The 5dπ level of KF²⁷⁺ at R = 0.8 bohr

An electron in ℝ³ has H = −½Δ − 19/r_A − 9/r_B in atomic units, with A and B fixed 0.8 apart. In ξ = (r_A+r_B)/0.8 and η = (r_B−r_A)/0.8, 5dπ has axial angular momentum m = 1, 2 nodes in ξ and one node in η. We enclose the 5dπ eigenvalue E.

Bounds are rounded outwards (lower ones down, upper ones up). Gaps and percentages come from the printed numbers, unless stated otherwise.

At R = 0 the level is the 5d state of charge 28, at −392/25. 4pπ and 5dπ never cross, so at large R they end at −361/32 (n = 4 on A) and −361/50 (n = 5 on A), 5dπ with parabolic numbers n₁ = 2, n₂ = 1.

With E = −(25/8)p², 2r_Ar_B(H−E) splits into
X = −∂(ξ²−1)∂ + 1/(ξ²−1) + p²(ξ²−1) − 22.4ξ on ξ > 1 and Y = −∂(1−η²)∂ + 1/(1−η²) + p²(1−η²) − 8η on |η| < 1.
Let α be X's third eigenvalue, and β Y's second. Both grow with p, and they cancel at the p of 5dπ. So any p and λ with α ≥ λ ≥ −β prove E ≥ −(25/8)p², and the reverse inequalities prove the reverse.

For a lower bound take p = 2.11 and λ = −9, and put ν = 22.4/2p = 1120/211 and x = 4.22(ξ−1). Expand in Laguerre functions, f = √x e^(−x/2) Σ cₖLₖ⁽¹⁾(x), whose squared norms go as the binomials C(k+1,1). X is the diagonal 8.44(k+1) − ν(ν−1) − 22.4, plus D†D with D = x d/dx + x/2 − 909/211, minus 2.11/(x+8.44). D†D is a sum of squares that link neighbouring k. The last term is −1/4 plus more squares, since f²x/(x+8.44) is the minimum of (f−d)² + xd²/8.44 over a second series d with coefficients dₖ. Dropping the squares that reach k ≥ 4 can only lower X + 9. It leaves a diagonal tail ≥ 5.68 and this form, exact in the proof and rounded here:
−28.08c₀² − 39.27c₁² − 33.59c₂² − 11.03c₃² + (3.808c₀ + 2c₁)² + 2(2.808c₁ + 3c₂)² + 3(1.808c₂ + 4c₃)² + 0.25(c₀ − d₀)² + 0.5(c₁ − d₁)² + 0.75(c₂ − d₂)² + (c₃ − d₃)² + 0.05924(d₀ − d₁)² + 0.1777(d₁ − d₂)² + 0.3555(d₂ − d₃)².
Gaussian elimination, here and below on the exact form, gives the pivots 0.309 (d₀), −13.5 (c₀), 0.726 (d₁), −15.1 (c₁), 1.24 (d₂), 13.1 (c₂), 1.25 (d₃), 1.83 (c₃). Each negative one counts an eigenvalue under λ, and with 2 negative pivots, α ≥ −9.

On series Σ (2l+1)uₗPₗ⁽¹⁾(η) of associated Legendre functions, Y − 9 has the form Σ C(l+1,2)[(2l+1)(l²+l−17)uₗ² + 8(l+2)(uₗ−uₗ₊₁)² + 4.4521(l+2)(l+3)(uₗ−uₗ₊₂)²/(2l+3)]. Dropping the squares that reach l ≥ 6 leaves a tail ≥ 25 and this symmetric 5×5 band matrix:
l | diagonal | to l+1 | to l+2 | pivot
1 | −10.31 | −24 | −10.69 | −10.3
2 | −6.839 | −96 | −38.16 | 49.0
3 | 225.7 | −240 | −89.04 | 134
4 | 1028 | −480 | – | 345
5 | 2714 | – | – | 1326
With one negative pivot, β ≥ 9 and E ≥ −(25/8)(2.11)² ≥ −13.92.

For an upper bound keep every square, but set the coefficients with k ≥ 4 or l ≥ 6 to zero, which can only raise α and β. At p = 2.09, λ = −9.25 and ν = 1120/209, X + 9.25 gives
−28.40c₀² − 40.08c₁² − 35.04c₂² − 13.27c₃² + (3.859c₀ + 2c₁)² + 2(2.859c₁ + 3c₂)² + 3(1.859c₂ + 4c₃)² + 4(0.8589c₃)² + 0.25(c₀ − d₀)² + 0.5(c₁ − d₁)² + 0.75(c₂ − d₂)² + (c₃ − d₃)² + 0.05981(d₀ − d₁)² + 0.1794(d₁ − d₂)² + 0.3589(d₂ − d₃)² + 0.5981d₃²,
with pivots 0.310 (d₀), −13.5 (c₀), 0.728 (d₁), −15.2 (c₁), 1.25 (d₂), 12.8 (c₂), 1.85 (d₃), −0.338 (c₃), so α < −9.25. Y − 9.25 gives Σ C(l+1,2)[(2l+1)(l²+l−17.25)uₗ² + 8(l+2)(uₗ−uₗ₊₁)² + 4.3681(l+2)(l+3)(uₗ−uₗ₊₂)²/(2l+3)]:
l | diagonal | to l+1 | to l+2 | pivot
1 | −11.27 | −24 | −10.48 | −11.3
2 | −11.31 | −96 | −37.44 | 39.8
3 | 213.3 | −240 | −87.36 | 86.8
4 | 1172 | −480 | – | 34.5
5 | 3793 | – | – | −14439
With 2 negative pivots, β < 9.25 and E < −13.65.

Keeping N Laguerre and L Legendre terms, and tuning p, gives these bounds on E. The spreads are the distances between the two bounds on α, and on β, at the true p.
N | L | α spread | β spread | lower | upper | gap/(−E) | time
0 | 0 | – | – | −27.1 | none | – | 6 ms
4 | 3 | 0.1 | 3 | −14.9 | −13.4 | 11% | 9 ms
4 | 5 | 0.1 | 0.1 | −13.81 | −13.68 | 0.95% | 8 ms
5 | 7 | 0.0001 | 0.0003 | −13.73648 | −13.73627 | 0.0015% | 8 ms
6 | 9 | 2×10⁻⁶ | 2×10⁻⁷ | −13.7363127 | −13.7363115 | 8.7×10⁻⁶% | 9 ms
The first row, with no squares, solves 12p + 11.2/p − 125.44/p² = 24.65. With long cuts but one whole group of squares omitted, the bound is −18.7 without 8(1−η) (36% too low), −18.4 without D†D (34% too low), −15.5 without p²(1−η²) (13% too low) and −13.773 without the differences of the dₖ (0.27% too low).

Uncertified, the eigenfunctions of X and Y for 5dπ have ⟨ξ⟩ = 2.305, ⟨ξ²⟩ = 6.942, ⟨η⟩ = 0.018 and ⟨η²⟩ = 0.277. So ⟨1/r_A⟩ = (5/2)(2.305 + 0.018)/(6.942 − 0.277) = 0.871, ⟨1/r_B⟩ = (5/2)(2.305 − 0.018)/(6.942 − 0.277) = 0.858. Their unrounded values give ⟨−½Δ⟩ = 10.5 and, by the virial theorem, dE/dR = 4.0.

Changing the number of η nodes from 1, cuts that reach a gap of 0.01% before rounding give:
level | ξ, η nodes | p | N | L | E
4pπ | 2, 0 | 2.4 | 5 | 6 | [−17.477, −17.474]
5dπ | 2, 1 | 2.1 | 5 | 7 | [−13.737, −13.736]
6fπ | 2, 2 | 1.9 | 6 | 7 | [−11.229, −11.227]
7gπ | 2, 3 | 1.7 | 6 | 8 | [−8.5533, −8.5529]
8hπ | 2, 4 | 1.4 | 7 | 9 | [−6.3816, −6.3814]